Concavity in a coupling for Rydberg atoms with blockade on a graph of five sites and six bonds

The bonds ⟨ij⟩ are 1–2, 1–3, 2–3, 2–4, 3–4, 4–5. Each atom is 0 or 1 (excited, at energy δ), and bonded atoms are never both excited. Each allowed flip has amplitude −g. Bound the lowest eigenvalue E(δ) over the whole range given, and at its midpoint the ground-state mean O of dH/dδ, which is the number of excited sites.
  (a) g = 1; −8 ≤ δ ≤ −4
  (b) g = 1; −9 ≤ δ ≤ −3
  (c) g = 1; −7 ≤ δ ≤ −1

Bounds are rounded outwards (lower ones down, upper ones up). Percentages come from the rounded numbers as printed.

(a) No off-diagonal element is positive, so by Perron–Frobenius some ground state is nonnegative and has every symmetry. Up to the site permutation (2 3), the amplitudes (with their weights) are ψ₁ on 00000 (1), ψ₂ on 10000 (1), ψ₃ on 01000 (2), ψ₄ on 00010 (1), ψ₅ on 00001 (1), ψ₆ on 10010 (1), ψ₇ on 10001 (1), ψ₈ on 01001 (2). The weight w counts the configurations that share an amplitude. H is symmetric for the squared norm Σ wψ², and ⟨H⟩ = Σ wψ(Hψ)/Σ wψ². On the amplitudes, H acts as
  (Hψ)₁ = −ψ₂ − 2ψ₃ − ψ₄ − ψ₅
  (Hψ)₂ = −ψ₁ + δψ₂ − ψ₆ − ψ₇
  (Hψ)₃ = −ψ₁ + δψ₃ − ψ₈
  (Hψ)₄ = −ψ₁ + δψ₄ − ψ₆
  (Hψ)₅ = −ψ₁ + δψ₅ − ψ₇ − 2ψ₈
  (Hψ)₆ = −ψ₂ − ψ₄ + 2δψ₆
  (Hψ)₇ = −ψ₂ − ψ₅ + 2δψ₇
  (Hψ)₈ = −ψ₃ − ψ₅ + 2δψ₈

For any positive ψ, the lowest level is a weighted average of the entry-by-entry ratios Hψ/ψ, as the overlap of ψ with that nonnegative ground state shows. So the least ratio is a lower bound (Barta). Barta's bound at the two ends:
  at δ = −8, ψ = (2, 7, 4, 3, 12, 20, 37, 31) gives Hψ = (−30, −115, −65, −46, −197, −330, −611, −512) and E ≥ −512/31 ≥ −16.52
  at δ = −4, ψ = (9, 19, 11, 8, 31, 29, 54, 45) gives Hψ = (−80, −168, −98, −70, −277, −259, −482, −402) and E ≥ −277/31 ≥ −8.94
A minimum of linear functions is concave, so in between E lies above the chord through these bounds: E ≥ −1.36 + 1.895δ.

The trial state (1, 3, 2, 1, 6, 7, 14, 12) gives
  E ≤ [−14 − 66 − 52 − 8 − 234 − 28 − 126 − 192 + (9 + 8 + 1 + 36 + 98 + 392 + 576)δ]/(1 + 9 + 8 + 1 + 36 + 49 + 196 + 288) = (−720 + 1120δ)/588,
so −12.730 ≤ E(−6) ≤ −12.65. The midpoint's ground state is a trial state at both ends, so E(midpoint ± s) ≤ E(midpoint) ± sO. Thus (−8.94 + 12.65)/2 ≤ O ≤ (−12.65 + 16.52)/2, or 1.855 ≤ O ≤ 1.935. Numerically (uncertified) E(−6) ≈ −12.655 and O ≈ 1.902, so the range is 4.2% of |O|.

(b) Now
  (Hψ)₁ = −ψ₂ − 2ψ₃ − ψ₄ − ψ₅
  (Hψ)₂ = −ψ₁ + δψ₂ − ψ₆ − ψ₇
  (Hψ)₃ = −ψ₁ + δψ₃ − ψ₈
  (Hψ)₄ = −ψ₁ + δψ₄ − ψ₆
  (Hψ)₅ = −ψ₁ + δψ₅ − ψ₇ − 2ψ₈
  (Hψ)₆ = −ψ₂ − ψ₄ + 2δψ₆
  (Hψ)₇ = −ψ₂ − ψ₅ + 2δψ₇
  (Hψ)₈ = −ψ₃ − ψ₅ + 2δψ₈

Barta's bound at the two ends:
  at δ = −9, ψ = (2, 7, 4, 3, 12, 22, 41, 35) gives Hψ = (−30, −128, −73, −51, −221, −406, −757, −646) and E ≥ −757/41 ≥ −18.47
  at δ = −3, ψ = (12, 19, 12, 9, 31, 24, 43, 37) gives Hψ = (−83, −136, −85, −63, −222, −172, −308, −265) and E ≥ −43/6 ≥ −7.17
The chord gives E ≥ −1.523 + 1.883δ, with its left end kept and its slope rounded down.

The trial state (1, 3, 2, 1, 6, 7, 14, 12) gives
  E ≤ [−14 − 66 − 52 − 8 − 234 − 28 − 126 − 192 + (9 + 8 + 1 + 36 + 98 + 392 + 576)δ]/(1 + 9 + 8 + 1 + 36 + 49 + 196 + 288) = (−720 + 1120δ)/588,
so −12.821 ≤ E(−6) ≤ −12.65. The ends then give (−7.17 + 12.65)/3 ≤ O ≤ (−12.65 + 18.47)/3, or 1.826 ≤ O ≤ 1.940. Numerically E(−6) ≈ −12.655 and O ≈ 1.902, so the range is 6.0% of |O|.

(c) Now
  (Hψ)₁ = −ψ₂ − 2ψ₃ − ψ₄ − ψ₅
  (Hψ)₂ = −ψ₁ + δψ₂ − ψ₆ − ψ₇
  (Hψ)₃ = −ψ₁ + δψ₃ − ψ₈
  (Hψ)₄ = −ψ₁ + δψ₄ − ψ₆
  (Hψ)₅ = −ψ₁ + δψ₅ − ψ₇ − 2ψ₈
  (Hψ)₆ = −ψ₂ − ψ₄ + 2δψ₆
  (Hψ)₇ = −ψ₂ − ψ₅ + 2δψ₇
  (Hψ)₈ = −ψ₃ − ψ₅ + 2δψ₈

Barta's bound at the two ends:
  at δ = −7, ψ = (4, 12, 7, 5, 21, 30, 57, 48) gives Hψ = (−52, −175, −101, −69, −304, −437, −831, −700) and E ≥ −175/12 ≥ −14.59
  at δ = −1, ψ = (46, 42, 29, 26, 59, 33, 49, 43) gives Hψ = (−185, −170, −118, −105, −240, −134, −199, −174) and E ≥ −118/29 ≥ −4.07
The chord gives E ≥ −2.319 + 1.753δ, with its left end kept and its slope rounded down.

The trial state (2, 5, 3, 2, 8, 8, 14, 12) gives
  E ≤ [−42 − 120 − 84 − 20 − 320 − 56 − 182 − 264 + (25 + 18 + 4 + 64 + 128 + 392 + 576)δ]/(4 + 25 + 18 + 4 + 64 + 64 + 196 + 288) = (−1088 + 1207δ)/663,
so −9.331 ≤ E(−4) ≤ −8.92. The ends then give (−4.07 + 8.92)/3 ≤ O ≤ (−8.92 + 14.59)/3, or 1.616 ≤ O ≤ 1.890. Numerically E(−4) ≈ −8.926 and O ≈ 1.814, so the range is 15% of |O|.